N-representability conditions along a potential curve: starting from 6 electrons in 5 orbitals of chlorocarbene with its Cl–C–H angle at 85°

We compare three geometries.
A. Chlorocarbene (CHCl, SMILES [CH]Cl), with its Cl–C–H angle set to 85°. It lies in the xy plane. Bond lengths in Å: C–H 1.11.
B. Chlorocarbene, with its Cl–C–H angle set to 125°. It lies in the xy plane. Bond lengths in Å: C–H 1.11.
C. Chlorocarbene, with its Cl–C–H angle set to 180°. It lies in the xy plane. Bond lengths in Å: C–H 1.11.

We keep 6 electrons in 5 atom-centred combinations of RHF/def2-SVP orbitals, and freeze the other 18. They are 1 = sp(C→H), 2 = s(H), 3 = p(Cl), 4 = sp(C), 5 = pz(C). At C, 4 = p(C).

H = Σ h_pq E_pq + ½ Σ (pq|rs)(E_pq E_rs − δ_qr E_ps), where E_pq = a_p†a_q + b_p†b_q, and a and b annihilate up and down electrons. Our bounds are for this finite model, defined by these rounded integrals, with h_pq = h_qp, (pq|rs) = (qp|rs) = (rs|pq) and all others zero. Repulsion integrals under 3 were replaced by their mean field. All energies are in millihartree. H leaves out the nuclear repulsion and the frozen electrons' energy, which change with the geometry, so only the gaps can be compared between geometries. Each integral is given at A/B/C.
h11 = −2663/−2665/−2684, h22 = −2111/−2008/−1968, h33 = −2094/−2033/−2027, h44 = −2465/−2443/−2361, h55 = −2380/−2377/−2369, h12 = −395/−399/−404, h13 = 74/60/0, h14 = −98/−84/0, h23 = 53/−24/0, h24 = −41/−79/0, h34 = −68/−83/−110
(11|11) = 801/821/808, (11|22) = 494/501/499, (11|33) = 284/273/247, (11|44) = 538/535/578, (11|55) = 580/588/593, (22|22) = 799/792/791, (22|33) = 265/204/182, (22|44) = 320/335/368, (22|55) = 360/360/362, (33|33) = 543/544/546, (33|44) = 252/262/279, (33|55) = 301/300/297, (44|44) = 639/639/548, (44|55) = 524/519/503, (55|55) = 564/568/572
(12|12) = 17/16/12, (13|13) = 0/3/0, (14|14) = 45/39/83, (15|15) = 56/66/88, (23|23) = 3/0/0, (24|24) = 13/11/7, (25|25) = 3/4/4, (34|34) = 0/3/5, (35|35) = 4/4/4, (45|45) = 77/63/27
(11|12) = 13/10/0, (11|13) = 7/17/0, (11|14) = 40/22/0, (11|23) = −4/0/0, (11|24) = −3/0/0, (11|34) = 8/7/0, (22|12) = 33/26/6, (22|13) = 0/9/0, (22|14) = 26/21/0, (22|23) = −6/0/0, (22|24) = −56/−43/0, (22|34) = 10/5/−3, (33|12) = 0/−3/0, (33|13) = −5/0/0, (33|14) = −13/−21/0, (33|24) = −5/7/0, (44|12) = −22/−18/−5, (44|14) = −13/12/0, (44|24) = 34/28/0, (44|34) = −3/0/9, (55|12) = −8/−9/−8, (55|13) = 0/6/0, (55|14) = 13/14/0, (55|24) = 11/12/0, (55|34) = 3/5/7
(12|14) = 7/3/0, (12|24) = −6/−5/0, (13|14) = 5/4/−6, (14|24) = −11/−6/8, (15|25) = 0/3/5, (15|45) = 35/35/0, (25|45) = 4/4/0

We want one set of conditions that bounds the energy E of the lowest singlet well at all three geometries. Which are needed where? The variational 2-RDM (two-electron reduced density matrix) lower bound, or bootstrap, is a semidefinite program. Its unknowns are the one- and two-body moments (expectation values), and it minimizes ⟨H⟩ under conditions that the true state meets. The moments that it finds, the minimizer, need not be those of any state. They can be taken real, and averaged over spin rotations and the changes of orbitals' signs that leave H unchanged. We start with the sum rules ⟨N⟩ = 6, ⟨E_pq N⟩ = 6⟨E_pq⟩ and ⟨S²⟩ = 0, and with ⟨O†O⟩ ≥ 0 for every O that removes two electrons (the P condition), adds two (Q) or moves one (G). At each step we try further conditions, going on to larger ones, up to a limit, if none gains much. We shortlist them by their results, and from that list keep the cheapest that lowers the largest gap at least half as much as the best.

For orbital 1, say, α1 = a1†a1, β1 = b1†b1, α1′ = 1 − α1, n1 = E11, m1 = 2 − n1, q1 = n1 − 1, S1 is its spin, and z1, s1 and d1 project on zero, single and double occupation. Numbers are computed in floating point unless they are called proved. Proved bounds are rounded outwards. Unproved energies and gains can be off by 1 in their last digit, as we round them so that they add up. Working uses the printed numbers, an expectation value given without working uses the unrounded moments, and a 0 may be a small number rounded.

The upper bounds come from trial states. Their main configurations are given as the number of electrons in each orbital, with their weights rounded down.
At A, the lowest singlet eigenvector is at −9132.412, with 11220 57.1%, 20220 25.4%, 02220 14.7%, 11202 1.3%, 20202 0.58%, 02202 0.30%.
At B, the lowest singlet eigenvector is at −8973.983, with 11220 55.3%, 20220 25.8%, 02220 14.0%, 11202 1.6%, 21120 0.99%, 20202 0.71%.
At C, the lowest singlet eigenvector is at −8795.306, with 11220 46.6%, 20220 26.9%, 02220 10.0%, 11202 8.0%, 20202 4.2%, 02202 1.8%.

Step 1. P, Q and G leave gaps of 1.859, 1.923 and 0.795.

We look at A. We show a few of the moments, rounded, in units of 10⁻⁴. We mostly pick ones that differ a lot from the trial state's, or that a test below depends on.
moment | meaning | trial state | minimizer
d5 | pz(C) doubly occupied | 237 | 255
n5 | electrons in pz(C) | 473 | 525
S1·S2 | spin correlation of sp(C→H) and s(H) | −4390 | −4460
S1·S5 | spin correlation of sp(C→H) and pz(C) | 0 | 11
S2·S4 | spin correlation of s(H) and sp(C) | −8 | 6
E14 | an electron from sp(C) to sp(C→H) | 93 | 87
E51E54 | electrons from sp(C→H) to pz(C) and from sp(C) to pz(C) | −253 | −367
Against the trial state, the minimizer changes the terms of H that move no electrons by −1.57. Among the others, it saves most on moving an electron from sp(C) to sp(C→H) (−0.81), then two electrons from sp(C→H) and sp(C) to pz(C) (−0.80), then a pair from sp(C→H) to pz(C) (−0.46).

To find the numbered tests, we scan thousands of simple inequalities at the minimizer, and pick a few that it breaks, favouring short ones with a large estimated gain.

(1) The spin of sp(C→H) can couple to pz(C) only while that holds one electron, and S1·S5 is −¾ in a singlet and ¼ in a triplet. So S1·S5 ≤ ¼ s5.
⟨¼ s5 − S1·S5⟩ = ¼(14) − 11 = −7.5, which is impossible. The trial state gives 0.

We look at B.
moment | meaning | trial state | minimizer
S1·S2 | spin correlation of sp(C→H) and s(H) | −4279 | −4351
S1·S5 | spin correlation of sp(C→H) and pz(C) | 0 | 17
S4·S5 | spin correlation of sp(C) and pz(C) | 0 | −28
E24E12 | electrons from sp(C) to s(H) and from s(H) to sp(C→H) | −352 | −266
E51E54 | electrons from sp(C→H) to pz(C) and from sp(C) to pz(C) | −168 | −390
Against the trial state, the minimizer changes the terms of H that move no electrons by −2.42. Among the others, it saves most on moving two electrons from sp(C→H) and sp(C) to pz(C) (−1.55), then an electron from sp(C) to sp(C→H) (−0.65).

(2) W = 3 S4·S5 − 5 S1·S5 vanishes unless pz(C) has an unpaired electron. If only orbital 4 has one too, W ≥ −9/4, and if only 1 has, W ≥ −5/4. If both have, W is −½ in the quartet and −3 or 4 in the doublets. So W ≥ −3 s5.
⟨3 s5 + 3 S4·S5 − 5 S1·S5⟩ = 3(36) + 3(−28) − 5(17) = −61, which is impossible. The trial state gives 0.

Erdahl's T2 condition is ⟨O†O + OO†⟩ ≥ 0 for any sum O of products of a creator followed by two annihilators. The three-body terms cancel.
(3) This tests the amplitude for moving an electron from sp(C) to sp(C→H) with the T2 operators u = b4†a1a2, v = b4†a2a4 and w = b2†a2a4, writing (u,v) for ⟨u†v + vu†⟩.
(u,u) = ⟨α1α2β4′ + α1′α2′β4⟩ = ⟨¼ − ¼ q1 − ¼ q2 + ¼ q1q2 + ¼ q1m4 + ¼ q2m4 + ⅓ S1·S2 + ⅓ S1·S4 + ⅓ S2·S4⟩ = 2500 − ¼(1317) − ¼(−1157) + ¼(−4034) + ¼(28) + ¼(−15) + ⅓(−4351) + ⅓(−14) + ⅓(9) = 2.75
(v,v) = ⟨α2α4β4′ + α2′α4′β4⟩ = ⟨½ m4 − z4 + ⅔ S2·S4⟩ = ½(633) − 285 + ⅔(9) = 37.5
(w,w) = ⟨α2β2′α4 + α2′β2α4′⟩ = ⟨½ s2 + ⅔ S2·S4⟩ = ½(5910) + ⅔(9) = 2961
(u,v) = ⟨a1†a4 − a1†a4α2 − a1†a4β4′⟩ = ⟨⅓ E14 − ½ E14m4 − ⅙ E14q2 + ⅙ E24E12⟩ = ⅓(116) − ½(−33) − ⅙(−80) + ⅙(−266) ≈ 24.2
(u,w) = ⟨a1†b2†b4a4⟩ = ⟨½ E14E24⟩ = ½(285) = 142.5
(v,w) = ⟨−b2†b4α2 + b2†b4α4′⟩ = ⟨−½ E24n2 + ½ E24m4⟩ = −½(79) + ½(22) = −28.5
For O = 18u − 9v − w, (O,O) = 324(2.75) + 81(37.5) + 2961 − 324(24.2) − 36(142.5) + 18(−28.5) ≈ −6594, which is impossible. The trial state gives 2898. Mixing in 6594/9492 ≈ 69% of the trial state would repair it, so alone it can close at most that much of the gap.

We look at C. The unit is now 10⁻⁵.
moment | meaning | trial state | minimizer
q2n5 | excess electrons in s(H) times electrons in pz(C) | −5139 | −3363
S2·S5 | spin correlation of s(H) and pz(C) | 0 | −222
S4·S5 | spin correlation of p(C) and pz(C) | 0 | −288
E14² | a pair from p(C) to sp(C→H) | 466 | −675
E51E52 | electrons from sp(C→H) to pz(C) and from s(H) to pz(C) | −2785 | −4335
Against the trial state, the minimizer changes the terms of H that move no electrons by −0.95. Among the others, it saves most on moving a pair from p(C) to sp(C→H) (−0.95).

(4) This tests the amplitude for moving two electrons from sp(C→H) and s(H) to pz(C) with the T2 operators u = a5†a1a2 and v = b2†a2b5.
(u,u) = ⟨α1α2α5′ + α1′α2′α5⟩ = ⟨¼ + ¼ q1 + ¼ q2 + ¼ q1q2 − ¼ q1n5 − ¼ q2n5 + ⅓ S1·S2 − ⅓ S1·S5 − ⅓ S2·S5⟩ = 25000 + ¼(19328) + ¼(−19330) + ¼(−44016) − ¼(3362) − ¼(−3363) + ⅓(−41987) − ⅓(221) − ⅓(−222) ≈ 0.4
(v,v) = ⟨α2β2′β5 + α2′β2β5′⟩ = ⟨½ s2 − ⅔ S2·S5⟩ = ½(55984) − ⅔(−222) = 28140
(u,v) = ⟨−a5†b5†b2a1⟩ = ⟨−½ E51E52⟩ = −½(−4335) = 2167.5
For O = 19u − v, (O,O) = 361(0.4) + 28140 − 38(2167.5) ≈ −54081, which is impossible. The trial state gives 1028.

T1 is like T2, but for products of three annihilators. Braces limit O to some orbitals. Three sets in braces give the orbitals for each of O's three factors. Doublet or quartet limits O to that spin. We can ask that a few orbitals have a positive reduced density matrix, with only the electron numbers and spins that the other orbitals can complete. Its higher moments are new unknowns, shared with any other condition on those orbitals.
A condition's cost is its number of Lagrange multipliers: one for an equation or inequality, and r(r + 1)/2 for each spin block with r rows, which makes 1000 for P, Q and G. Its gain is the rise in the bound when we add it and solve again.
To search for good orbitals for a type of condition, we estimate the gains of many choices at one geometry, solve with up to three of the most promising, and list the best at that geometry. Other candidates may just take the orbitals of a numbered test. In all we solve with 18 conditions, and list 11.
condition | cost | gain at A | gain at B | gain at C | largest gap
(1) alone | 1 | 0.053 | 0.036 | 0.022 | 1.887
(3) alone | 1 | 0.346 | 0.165 | 0.000 | 1.758
(3) with any coefficients | 6 | 0.351 | 0.171 | 0.129 | 1.752
density matrix of {1,5} | 15 | 0.053 | 0.036 | 0.022 | 1.887
quartet T2 on {1,2,4} | 45 | 0.868 | 0.789 | 0.215 | 1.134
T2 on {2,5}†{2}{1,5} | 46 | 0.020 | 0.000 | 0.543 | 1.923
quartet T1 | 55 | 0.000 | 0.000 | 0.000 | 1.923
(2) for every choice of orbitals | 60 | 0.068 | 0.055 | 0.023 | 1.868
density matrix of {1,4,5} | 91 | 1.272 | 1.193 | 0.378 | 0.730
density matrix of {1,2,4} | 91 | 1.740 | 1.685 | 0.687 | 0.238
doublet T1 on {5}{1,2,4}{1,2,3,4} | 120 | 0.844 | 0.928 | 0.228 | 1.015
We keep the density matrix of {1,2,4}, and the gaps become 0.119, 0.238 and 0.108.

Step 2. The largest gap is at B.
moment | meaning | trial state | minimizer
d5 | pz(C) doubly occupied | 3082 | 3168
n5 | electrons in pz(C) | 6164 | 6356
m3n5 | holes in p(Cl) times electrons in pz(C) | 472 | 608
E23n5 | an electron from p(Cl) to s(H), times electrons in pz(C) | 901 | 1120
E51E54 | electrons from sp(C→H) to pz(C) and from sp(C) to pz(C) | −1678 | −1991

(5) This tests the amplitude for moving an electron from sp(C) to s(H) with the T2 operators u = b5†a2a5, v = b5†a4a5 and w = b5†a3a5.
(u,u) = ⟨α2α5β5′ + α2′α5′β5⟩ = ⟨½ n5 − d5 + ⅔ S2·S5⟩ = ½(6356) − 3168 + ⅔(−8) ≈ 4.7
(v,v) = ⟨α4α5β5′ + α4′α5′β5⟩ = ⟨½ n5 − d5 + ⅔ S4·S5⟩ = ½(6356) − 3168 + ⅔(−11) ≈ 2.7
(w,w) = ⟨α3α5β5′ + α3′α5′β5⟩ = ⟨½ n5 − d5 + ⅔ S3·S5⟩ = ½(6356) − 3168 + ⅔(−3) = 8
(u,v) = ⟨a2†a4α5 − a2†a4β5⟩ = ⟨−⅙ E24n5 − ⅓ E54E25⟩ = −⅙(−193) − ⅓(71) = 8.5
(u,w) = ⟨a2†a3α5 − a2†a3β5⟩ = ⟨−⅙ E23n5 − ⅓ E53E25⟩ = −⅙(1120) − ⅓(−546) ≈ −4.7
(v,w) = ⟨a4†a3α5 − a4†a3β5⟩ = ⟨−⅙ E43n5 − ⅓ E53E45⟩ = −⅙(2139) − ⅓(−1079) ≈ 3.2
For O = 2u − 2v + w, (O,O) = 4(4.7) + 4(2.7) + 8 − 8(8.5) + 4(−4.7) − 4(3.2) = −62, which is impossible. The trial state gives 0.

We solve with 15 conditions, and list 7.
condition | cost | gain at A | gain at B | gain at C | largest gap
(5) alone | 1 | 0.000 | 0.002 | 0.000 | 0.236
(5) with any coefficients | 6 | 0.001 | 0.002 | 0.000 | 0.236
quartet T2 on {5}†{5}{2,3,4} | 6 | 0.001 | 0.002 | 0.000 | 0.236
quartet T2 on {1,2,3} | 45 | 0.005 | 0.006 | 0.001 | 0.232
T2 on {1,2}†{5}{1,2} | 46 | 0.000 | 0.000 | 0.002 | 0.238
doublet T1 on {5}{1,2,4}{1,2,4,5} | 78 | 0.005 | 0.027 | 0.002 | 0.211
density matrix of {1,2,3} | 91 | 0.012 | 0.051 | 0.004 | 0.187
We keep doublet T1 on {5}{1,2,4}{1,2,4,5}, and the gaps become 0.114, 0.211 and 0.106.

T2′ extends T2 by letting each of its two squares add its own single annihilators, on any of the same orbitals, to O.
The non-parallelity error, the largest gap less the smallest, has gone from 1.128 to 0.105. For comparison, P, Q and G would leave 0.155, 0.174 and 0.077 with all of T1 at a cost of 875, or 0.001, 0.000 and 0.002 with all of T2′ at a cost of 10455.

For the conditions that we kept, the Lagrange multipliers write H as a constant plus terms with nonnegative expectation values (a sum-of-squares certificate, too long to print). Rounding them and the trial states, checking in exact arithmetic and rounding the result outwards proves −9132.527 ≤ E(A) ≤ −9132.412, −8974.195 ≤ E(B) ≤ −8973.983 and −8795.412 ≤ E(C) ≤ −8795.306.
Evaluating the certificate in the trial state shows where the remaining gap at B is, rounded so as to add up: 0.032 in P, 0.043 in Q, 0.104 in G, 0.026 in the density matrix of {1,2,4} and 0.006 in doublet T1 on {5}{1,2,4}{1,2,4,5}.